# Onsager's bound, improved by the squares of the random-phase approximation: 8 electrons in 6 orbitals of hydrogen thioperoxide with its O–H3 bond stretched to 1.80 Å

Hydrogen thioperoxide (H₂OS, SMILES OS), with its O–H3 bond stretched from 0.96 to 1.80 Å. Bond lengths in Å: O–S 1.66. We keep 8 electrons in 6 localized RHF/6-31G orbitals, and freeze the other 18. Filled in the mean field: 1 = s(O), 2 = σ(O–S), 3 = σ(O–H3), 4 = p(O). Empty: 5 = σ*(O–H3), 6 = σ*(O–S).

H = Σ h_pq E_pq + ½ Σ (pq|rs) (E_pq E_rs − δ_qr E_ps), where E_pq = a†_p↑ a_q↑ + a†_p↓ a_q↓. It is defined by these rounded integrals, in millihartree, with h_pq = h_qp and (pq|rs) = (qp|rs) = (rs|pq). Any others are zero.
h11 = −5333, h22 = −4714, h33 = −3997, h44 = −4867, h55 = −3336, h66 = −3367, h12 = −431, h13 = −153, h14 = 6, h15 = −10, h16 = 24, h23 = −136, h24 = 5, h25 = 32, h26 = −1074, h34 = 3, h35 = −1189, h36 = 18, h45 = −7, h46 = 36, h56 = 75
(11|11) = 863, (11|22) = 562, (11|33) = 545, (11|44) = 745, (11|55) = 470, (11|66) = 482, (22|22) = 698, (22|33) = 461, (22|44) = 601, (22|55) = 398, (22|66) = 561, (33|33) = 542, (33|44) = 531, (33|55) = 507, (33|66) = 384, (44|44) = 779, (44|55) = 456, (44|66) = 495, (55|55) = 534, (55|66) = 341, (66|66) = 508
(12|12) = 44, (13|13) = 70, (14|14) = 133, (15|15) = 55, (16|16) = 48, (23|23) = 28, (24|24) = 45, (25|25) = 17, (26|26) = 158, (34|34) = 27, (35|35) = 195, (36|36) = 14, (45|45) = 17, (46|46) = 21, (56|56) = 12
(11|12) = −15, (11|13) = −19, (11|15) = −21, (11|16) = −58, (11|23) = −1, (11|25) = −19, (11|26) = 198, (11|34) = 1, (11|35) = 227, (11|36) = −17, (11|45) = 2, (11|46) = −7, (11|56) = −32, (22|12) = 65, (22|13) = −1, (22|15) = −11, (22|16) = 51, (22|23) = 16, (22|24) = −1, (22|25) = −4, (22|26) = 120, (22|35) = 168, (22|36) = 14, (22|45) = 1, (22|46) = −4, (22|56) = −11, (33|12) = 20, (33|13) = 38, (33|14) = −1, (33|15) = 30, (33|16) = −9, (33|23) = 25, (33|24) = −1, (33|25) = 11, (33|26) = 126, (33|35) = 80, (33|36) = −4, (33|46) = −4, (33|56) = −5, (44|12) = 39, (44|13) = 11, (44|14) = −3, (44|15) = 1, (44|16) = −1, (44|23) = 18, (44|24) = −2, (44|25) = −5, (44|26) = 192, (44|35) = 209, (44|36) = −2, (44|45) = 2, (44|46) = −8, (44|56) = −18, (55|12) = 16, (55|13) = 24, (55|14) = −1, (55|15) = 26, (55|16) = −6, (55|23) = 14, (55|24) = −1, (55|25) = 8, (55|26) = 102, (55|35) = −4, (55|36) = −6, (55|46) = −3, (55|56) = −7, (66|12) = 33, (66|14) = −2, (66|15) = −8, (66|16) = 35, (66|23) = 6, (66|24) = −3, (66|25) = −6, (66|26) = 60, (66|35) = 131, (66|36) = 10, (66|45) = 1, (66|46) = −3, (66|56) = −11
(12|13) = −10, (12|14) = 1, (12|15) = −12, (12|16) = 41, (12|23) = 2, (12|25) = −1, (12|26) = 26, (12|35) = 17, (12|36) = 4, (12|46) = −1, (13|14) = 1, (13|15) = 61, (13|16) = −12, (13|23) = 21, (13|25) = 17, (13|26) = 4, (13|35) = 3, (13|36) = 5, (13|56) = 9, (14|15) = 1, (14|16) = −1, (14|24) = 41, (14|34) = 16, (14|35) = 1, (14|45) = 8, (14|46) = 17, (15|16) = −14, (15|23) = 18, (15|25) = 16, (15|26) = 1, (15|35) = −7, (15|36) = 5, (15|56) = 9, (16|23) = 2, (16|24) = −1, (16|26) = −6, (16|35) = 2, (16|36) = 6, (16|56) = 2, (23|25) = 20, (23|26) = 13, (23|35) = 9, (23|36) = 14, (23|56) = 15, (24|34) = 8, (24|45) = 3, (24|46) = 25, (25|26) = −1, (25|35) = −6, (25|36) = 12, (25|56) = 12, (26|35) = 80, (26|36) = −5, (26|45) = 1, (26|46) = −4, (26|56) = −8, (34|35) = 1, (34|45) = 20, (34|46) = 2, (35|36) = 4, (35|45) = 1, (35|46) = −3, (35|56) = −9, (36|56) = 11, (45|46) = 1

Proved bounds are rounded outwards, the gaps between them come from the printed numbers, and a number after “at most” is rounded up. Means, estimates and other approximate numbers below are rounded one at a time, so a list of them can miss its exact total in the last digit, and one that shows as zero may just be small. The bounds and gains that are used to compare choices come from unrounded coefficients, so a proof with rounded ones can differ from them. Choices that are combined are tuned again together, so their gains do not simply add.

The aim is to bound the lowest energy E of 8 electrons from below, by writing H as nonnegative operators plus a one-electron operator. Write E12 for E_pq with p = 1 and q = 2, n1 = E11, T12 = E12 + E21 and |A|² = A†A.

## The repulsion as a sum of squares

Measure the densities from their mean-field values: δn1 = n1 − 2, δn2 = n2 − 2, δn3 = n3 − 2, δn4 = n4 − 2, δn5 = n5 and δn6 = n6. Let X_pq be δn_p for p = q and T_pq for p < q, and W = ½ Σ (pq|rs) X_pq X_rs, summed over p ≤ q and r ≤ s. Then H − W = Σ h_pq E_pq + J − S. Here J is the mean field's Hartree potential less its Hartree energy, and S = ½ Σ (pr|rq) E_pq is the self-interaction:
J = −19544 + 5430 n1 + 4644 n2 + 4158 n3 + 5312 n4 + 3662 n5 + 3844 n6 + 218 T12 + 58 T13 − 8 T14 − 2 T15 − 34 T16 + 116 T23 − 8 T24 − 34 T25 + 1272 T26 + 2 T34 + 1368 T35 − 18 T36 + 10 T45 − 46 T46 − 132 T56
S = 606.5 n1 + 495 n2 + 438 n3 + 511 n4 + 415 n5 + 380.5 n6 + 61 T12 + 18 T13 − 1.5 T14 + 8.5 T15 + 17 T16 + 14 T23 − 3 T24 − 2 T25 + 136 T26 + T34 + 94 T35 + 2 T45 − 6 T46 − 14 T56

With exact Coulomb integrals W would be a sum of squares, but with these rounded ones, completing squares in the order δn1, δn2, δn3, δn4, δn5, δn6, T12, T13, T14, T15, T16, T23, T24, T25 gives the last of them the weight −0.23. A numerical search for a cheap repair leads us to add 0.5 T12² + T13² + 0.5 T23² + 0.5 T36² + T56² to W, and take it off again with T12² ≤ 8 − 2 n1 − 2 n2, T13² ≤ 8 − 2 n1 − 2 n3, T23² ≤ 8 − 2 n2 − 2 n3, T36² ≤ 4 and T56² ≤ 2 n5 + 2 n6. These hold because T_pq² is at most 0, 1, 4, 1 and 0 when orbitals p and q hold 0, 1, 2, 3 and 4 electrons.

Completing the square in each X in turn (a Cholesky factorization) writes W as a sum of squares of Hermitian operators, whose weights are all positive: δn1 432, δn2 166, δn3 82, δn4 46, δn5 26, δn6 26, T12 9.0, T13 15, T14 66, T15 0.99, T16 1.2, T23 8.2, T24 16, T25 0.96, T26 12, T34 12, T35 8.0, T36 0.57, T45 0.96, T46 2.8, T56 0.28. Dropping W, as Onsager did, leaves
H ≥ −19562 − 506.5 n1 − 563 n2 − 274 n3 − 66 n4 − 91 n5 + 94.5 n6 − 274 T12 − 113 T13 − 0.5 T14 − 20.5 T15 − 27 T16 − 34 T23 + 62 T26 + 4 T34 + 85 T35 + T45 − 4 T46 − 43 T56
A one-electron operator is least when the lowest eigenvectors of its matrix are filled with two electrons each. Its eigenvalues, rounded down, are −829.6, −332.1, −240.5, −66.4, −51.8 and 114.1, so E ≥ −19562 − 2·829.6 − 2·332.1 − 2·240.5 − 2·66.4 = −22499.2. Here and below, weights and slacks are shown rounded, but the weights' signs and the bounds on the eigenvalues were checked in exact arithmetic.

## A trial state

H is small enough to diagonalize numerically, so we use the ground state and its energy to choose a short trial state, allowing up to seven configurations and 26 determinants in all. For an upper bound, mix these configurations, where |↑2↓220⟩ means a†_1↑ a†_2↑ a†_2↓ a†_3↓ a†_4↑ a†_4↓ a†_5↑ a†_5↓ acting on the vacuum, and so on:
φ1 = |222200⟩
φ2 = |220220⟩
φ3 = |202202⟩
φ4 = |2↑↑2↓↓⟩ − 2|2↑↓2↑↓⟩ + |2↑↓2↓↑⟩ + |2↓↑2↑↓⟩ − 2|2↓↑2↓↑⟩ + |2↓↓2↑↑⟩
φ5 = |↑2↓220⟩ − |↓2↑220⟩
φ6 = |200222⟩
φ7 = |22↑2↓0⟩ − |22↓2↑0⟩
The determinant |222200⟩ has the energy −2·5333 − 2·4714 − 2·3997 − 2·4867 + 863 + 698 + 542 + 779 + 4·562 + 4·545 + 4·745 + 4·461 + 4·601 + 4·531 − 2·44 − 2·70 − 2·133 − 2·28 − 2·45 − 2·27 = −21854. By the Slater–Condon rules, the lower triangle of ⟨φi|H + 21854|φj⟩ is
φ1: 0
φ2: 195, 534
φ3: 158, 0, 1520
φ4: 480, 390, 390, 14046
φ5: 14, −230, 0, −6, 2096
φ6: 0, 158, 195, 480, 0, 2116
φ7: −4, −172, 0, −156, 16, 0, 862
Take ψ = 50 φ1 − 17 φ2 − 5 φ3 − φ4 − 2 φ5 + 2 φ6 − 3 φ7. Then ⟨ψ|H + 21854|ψ⟩ = −262478 and ⟨ψ|ψ⟩ = 2856, so E ≤ −21854 − 262478/2856 ≤ −21945.9.

## Where the slack is

Dropping W treats every X as if it could stay at zero. But in |222200⟩ a transition density T_ia, from an orbital i to an emptier orbital a, has ⟨T_ia²⟩ = n_i − n_a, so the loss should be near ½ Σ (n_i − n_a)(ia|ia) = 55 + 48 + 17 + 158 + 195 + 14 + 17 + 21 = 525. The bounds are in fact about 553.3 apart, of which ⟨W⟩ in ψ is 392.3, and 159.2 is the one-electron operator's mean in ψ above its minimum. Making W positive costs 1.7. Rounding accounts for the remaining 0.1.

## Squares that nearly vanish on the ground state

The de-excitation E_ia gives zero on the mean-field state, so a square built around it wastes little. With a little T_ia added, w E_ia + c T_ia = (w + c) E_ia + c E_ai has the form of an annihilation operator of the random-phase approximation. For any C = Σ c_pq X_pq and w > 0,
|w E_ia + C|²/w = w E_ai E_ia + ½ (T_ia C + C T_ia) + C²/w + ½ [E_ai − E_ia, C].
The two middle terms come out of W. The commutator is a one-electron operator, by [E_pq, E_rs] = δ_qr E_ps − δ_ps E_rq. The first term has to be paid for by the gap between the two orbitals' levels, which are the coefficients of n_i and n_a in the bound on H above. The operator E_ai E_ia is at most 2, and vanishes if a is empty or i is full, so for any split w = u + v with u, v ≥ 0,
2u (2 − n_i) + 2v n_a − w E_ai E_ia ≥ 0.
Subtracting this from H raises level i by 2u and lowers level a by 2v. For an estimate take C = c T_ia alone. It uses up the term ½ K T_ia² of W, where K = (ia|ia), when c + c²/w = K/2, and its commutator c (n_a − n_i) then gains c for each electron that i has more than a. The levels meet when 2w + 2c reaches their gap Δ, which gives c = KΔ/(2K + 2Δ).

| excitation i → a | K | Δ | c | w | estimated gain |
| --- | --- | --- | --- | --- | --- |
| 1 → 5 | 55 | 415.5 | 24.3 | 183 | 49 |
| 1 → 6 | 48 | 601 | 22.2 | 278 | 44 |
| 2 → 5 | 17 | 472 | 8 | 228 | 16 |
| 2 → 6 | 158 | 657.5 | 63.7 | 265 | 127 |
| 3 → 5 | 195 | 183 | 47.2 | 44 | 94 |
| 3 → 6 | 14 | 368.5 | 6.7 | 178 | 13 |
| 4 → 5 | 17 | −25 | none | none | none |
| 4 → 6 | 21 | 160.5 | 9.3 | 71 | 19 |

Excitations that share an orbital have to share its distance from the Fermi level, so begin with the best set that share none, leaving out any that gains under a tenth as much as the largest. That is 2 → 6 and 3 → 5, for an estimated gain of 221. Once T_ia² is used up, W can stay positive only if its other terms with T_ia go too. So each further X_pq enters C with about (ia|pq)/(1 + 2c/w), less whatever any other squares already take of that coupling. Since all the levels have to fit around one Fermi level, we take w and its split into u and v from a numerical optimization of every coefficient, and then tune them to suit this rule for C.

For 2 → 6 take u = 73 and v = 0:
292 − 146 n2 − 73 E62E26 ≥ 0
|73 E26 + C26|²/73 ≥ 0, with C26 = 47.1 T26 + 77.3 δn1 + 45.2 δn2 + 52.7 δn3 + 75.5 δn4 + 46.4 δn5 + 20 δn6 + 10.8 T12 + 1.6 T13 − 0.1 T14 + 0.8 T15 − 2.8 T16 + 5.4 T23 − 0.1 T25 − 0.1 T34 + 25.3 T35 − 2.5 T36 + 0.4 T45 − 1.6 T46 − 3.1 T56
½ [E62 − E26, C26] = −47.1 n2 + 47.1 n6 + 1.4 T12 + 5.4 T16 + 1.25 T23 + 0.8 T24 + 1.55 T25 + 12.6 T26 + 2.7 T36 − 0.05 T56

For 3 → 5 take u = 11 and v = 0:
44 − 22 n3 − 11 E53E35 ≥ 0
|11 E35 + C35|²/11 ≥ 0, with C35 = 26.1 T35 + 30.1 δn1 + 23.7 δn2 + 7.5 δn3 + 27.2 δn4 − 6.3 δn5 + 20.3 δn6 + 1.6 T12 + 0.3 T13 + 0.2 T14 − 1.3 T15 + 0.7 T16 + 0.9 T23 − T25 + 3.8 T26 + 0.2 T34 + T36 + 0.1 T45 − 0.3 T46 − 1.2 T56
½ [E53 − E35, C35] = −26.1 n3 + 26.1 n5 + 0.65 T13 + 0.15 T15 + 0.5 T23 + 0.45 T25 − 0.05 T34 + 6.9 T35 + 0.6 T36 + 0.1 T45 + 0.5 T56

Subtract all these nonnegative operators from H. An exact Cholesky factorization confirms that what remains of W is still a sum of squares. Its terms in the T_ia² are roughly
27 T15² + 24 T16² + 8.4 T25² + 0.20 T26² + 0.70 T35² + 7.3 T36² + 8.5 T45² + 10 T46²
Dropping it leaves
H ≥ −19898 − 506.5 n1 − 369.9 n2 − 225.9 n3 − 66 n4 − 117.1 n5 + 47.4 n6 − 275.4 T12 − 113.65 T13 − 0.5 T14 − 20.65 T15 − 32.4 T16 − 35.75 T23 − 0.8 T24 − 2 T25 + 49.4 T26 + 4.05 T34 + 78.1 T35 − 3.3 T36 + 0.9 T45 − 4 T46 − 43.45 T56
Its eigenvalues, rounded down, are −746.1, −258.9, −178.7, −67, −59.8 and 72.1, so E ≥ −19898 − 2·746.1 − 2·258.9 − 2·178.7 − 2·67 = −22399.4.

The lower bound is at most 453.5 below the upper bound. Evaluating each nonnegative part in ψ shows where that slack lies.

| part | slack |
| --- | --- |
| the bound on E62E26 | 1.6 |
| the square for 2 → 6 | 35.3 |
| the bound on E53E35 | 2.3 |
| the square for 3 → 5 | 39.0 |
| making W positive | 1.7 |
| what remains of W | 189.1 |
| the one-electron part | 184.4 |
| rounding of the total and of the rows above | 0.1 |

## What to add next

- A square for another excitation takes its exchange integral out of W, but competes for the same gaps.
- The bound on E_ai E_ia is loose when both electrons have moved from i to a. Squares of pair operators can put that slack to use. A plain square leaves a loss of K − 2c = K²/(K + Δ), which is roughly twice the pair's true correlation energy, so they should win back about half of that.
- Any sum q of the δn is an integer, so q(q + 1) ≥ 0 and q(q − 1) ≥ 0. Subtracting a multiple of the first spends some of W to lower those orbitals' levels, and of the second to raise them, which can leave more room for u and v.
- A leftover term in T_ia lets the one-electron part mix i and a without paying any repulsion. Centring the squares on another density adds that density's potential, which can cancel the term.

With every coefficient optimized numerically, the inequalities used so far would give about −22395.3. The table has a selection of candidates. Of the other excitations, we try only the five with the largest estimated gains. The last column is how much each candidate would add to that, optimized in the same way (computed, not proved).

| candidate | evidence | gain |
| --- | --- | --- |
| a square for 1 → 5 | what remains of W's T15² term is 49 in ψ, and level 5 is now 389 above level 1 | 20.3 |
| a square for 1 → 6 | what remains of W's T16² term is 47 in ψ, and level 6 is now 554 above level 1 | 41.2 |
| a square for 2 → 5 | what remains of W's T25² term is 15 in ψ, and level 5 is now 253 above level 2 | 10.0 |
| a square for 3 → 6 | what remains of W's T36² term is 13 in ψ, and level 6 is now 273 above level 3 | 4.6 |
| a square for 4 → 6 | what remains of W's T46² term is 21 in ψ, and level 6 is now 113 above level 4 | 10.7 |
| pair squares for 2 → 6 | ½ K²/(K + Δ) ≈ 15.3 | 17.6 |
| pair squares for 3 → 5 | ½ K²/(K + Δ) ≈ 50.3 | 8.2 |
| an upward shift of levels 3 and 5 | now at −226 and −117 | 5.1 |
| a downward shift of level 4 | now at −66 | 1.1 |
| new centres | T35 has the coefficient 78, and level 5 is now 109 above level 3 | 190.6 |

Go through the best candidates in order of gain, keeping each that still adds enough to those already kept, up to three now and two more in a second and last round. What counts as enough is set afresh in each round, from its best gain and the distance to the upper bound. Take new centres and a square for 1 → 6, for a bound of about −22175.0.

After that the others would add: a square for 1 → 5, 19.2; a square for 2 → 5, 7.2; a square for 3 → 6, 5.3; a square for 4 → 6, 11.6; pair squares for 2 → 6, 14.6; pair squares for 3 → 5, 14.2; an upward shift of levels 3 and 5, 2.0; a downward shift of level 4, 0.1. None of these is much more than a tenth of the distance to the upper bound, so stop there.

## The improved proof

Start again from Onsager's form of H, with new weights and with operators D in place of the C. The weights are found as before, and the D follow the same rule as the C. With that rule and the rounding, the proof can fall short of the optimized bound.

For 2 → 6 take u = 109 and v = 11:
436 − 218 n2 + 22 n6 − 120 E62E26 ≥ 0
|120 E26 + D26|²/120 ≥ 0, with D26 = 53.2 T26 + 90.1 δn1 + 53.4 δn2 + 62.8 δn3 + 89 δn4 + 56.2 δn5 + 23.2 δn6 + 13.5 T12 + 1.8 T13 − 0.1 T14 + 0.9 T15 − 2.5 T16 + 6.5 T23 − 0.1 T25 − 0.1 T34 + 27.1 T35 − 3 T36 + 0.5 T45 − 2 T46 − 3.7 T56
½ [E62 − E26, D26] = −53.2 n2 + 53.2 n6 + 1.25 T12 + 6.75 T16 + 1.5 T23 + T24 + 1.85 T25 + 15.1 T26 + 3.25 T36 − 0.05 T56

For 3 → 5 take u = 40 and v = 0:
160 − 80 n3 − 40 E53E35 ≥ 0
|40 E35 + D35|²/40 ≥ 0, with D35 = 43.5 T35 + 58.8 δn1 + 44.9 δn2 + 16.2 δn3 + 53 δn4 − 9.2 δn5 + 37.7 δn6 + 3.2 T12 + 0.8 T13 + 0.3 T14 − 2.3 T15 + 0.6 T16 + 1.9 T23 − 1.9 T25 + 9 T26 + 0.3 T34 + 1.6 T36 + 0.2 T45 − 0.7 T46 − 2.3 T56
½ [E53 − E35, D35] = −43.5 n3 + 43.5 n5 + 1.15 T13 + 0.4 T15 + 0.95 T23 + 0.95 T25 − 0.1 T34 + 12.7 T35 + 1.15 T36 + 0.15 T45 + 0.8 T56

For 1 → 6 take u = 22 and v = 18:
88 − 44 n1 + 36 n6 − 40 E61E16 ≥ 0
|40 E16 + D16|²/40 ≥ 0, with D16 = 16.7 T16 − 30.4 δn1 + 28.1 δn2 − 3.7 δn3 + 0.6 δn4 − 1.8 δn5 + 18.9 δn6 + 22.5 T12 − 6.5 T13 − 0.6 T14 − 7.5 T15 + 1.2 T23 − 0.5 T24 − 0.8 T26 + 0.6 T35 + 3.2 T36 + T56
½ [E61 − E16, D16] = −16.7 n1 + 16.7 n6 + 0.4 T12 − 1.6 T13 − 0.5 T15 − 24.65 T16 + 11.25 T26 − 3.25 T36 − 0.3 T46 − 3.75 T56

To recentre, replace each X by X − x in the D and in what remains of W, and each E_ia in its square by E_ia − x_ia/2. These squares stay nonnegative, and the commutators don't change. The x are tuned numerically along with the weights, and x_ia tends to have the opposite sign to the leftover coefficient of T_ia:
−0.1 for δn1, −0.1 for δn2, −0.26 for δn3, 0.36 for δn5, 0.1 for δn6, 0.2 for T12, 0.32 for T13, 0.04 for T14, 0.2 for T15, 0.04 for T16, −0.32 for T23, −0.04 for T24, −0.18 for T25, −0.02 for T26, −0.06 for T34, −0.08 for T35, −0.08 for T36, 0.04 for T45, 0.08 for T46, 0.38 for T56
The old squares minus the new ones is linear in the X, and joins the one-electron part. It is Σ (pq|rs) x_pq (X_rs − ½ x_rs) + ½ Σ w x_ia (T_ia − ½ x_ia), plus 2ε x_pq (T_pq − ½ x_pq) for each term ε T_pq² that was added to W. That comes to
520.7378 − 112.12 n1 − 59.74 n2 − 19.6 n3 − 80.22 n4 + 13.5 n5 − 41.84 n6 + 1.2 T12 + 26.48 T13 + 4.7 T14 + 26.48 T15 + 8.26 T16 − 0.84 T23 + 1.14 T24 + 4.8 T25 − 33.06 T26 − 0.52 T34 − 70.16 T35 − 0.06 T36 − 0.54 T45 + 2.16 T46 + 5.1 T56

Subtract all these nonnegative operators from H. An exact Cholesky factorization confirms that what remains of W is still a sum of squares. Its terms in the T_ia² are roughly
26 T15² + 0.27 T16² + 8.4 T25² + 0.17 T26² + 0.56 T35² + 7.1 T36² + 8.5 T45² + 10 T46²
Dropping it leaves
H ≥ −19725.2622 − 557.92 n1 − 351.54 n2 − 170.1 n3 − 146.22 n4 − 121 n5 − 75.24 n6 − 274.45 T12 − 86.07 T13 + 4.2 T14 + 6.08 T15 − 0.84 T16 − 37.29 T23 + 0.14 T24 + 2 T25 + 2.59 T26 + 3.58 T34 + 2.14 T35 − 1.21 T36 + 0.31 T45 − 1.54 T46 − 34.9 T56
Its eigenvalues, rounded down, are −762.4, −177.6, −146, −140.3, −139.8 and −56.3, so E ≥ −19725.2622 − 2·762.4 − 2·177.6 − 2·146 − 2·140.3 = −22177.8622.

The lower bound is at most 232.0 below the upper bound. Evaluating each nonnegative part in ψ shows where that slack lies.

| part | slack |
| --- | --- |
| the bound on E62E26 | 2.7 |
| the square for 2 → 6 | 22.3 |
| the bound on E53E35 | 8.4 |
| the square for 3 → 5 | 15.0 |
| the bound on E61E16 | 1.0 |
| the square for 1 → 6 | 17.9 |
| making W positive | 1.7 |
| what remains of W | 147.6 |
| the one-electron part | 15.3 |
| rounding of the total and of the rows above | 0.1 |

## Result

So, rounding outwards, −22177.9 ≤ E ≤ −21945.9 is proved for this Hamiltonian. The window is 232.0 millihartree wide, against the 91.9 by which the upper bound lies below the mean-field determinant. Diagonalizing in floating point gives E ≈ −21953.8, which isn't part of the proof.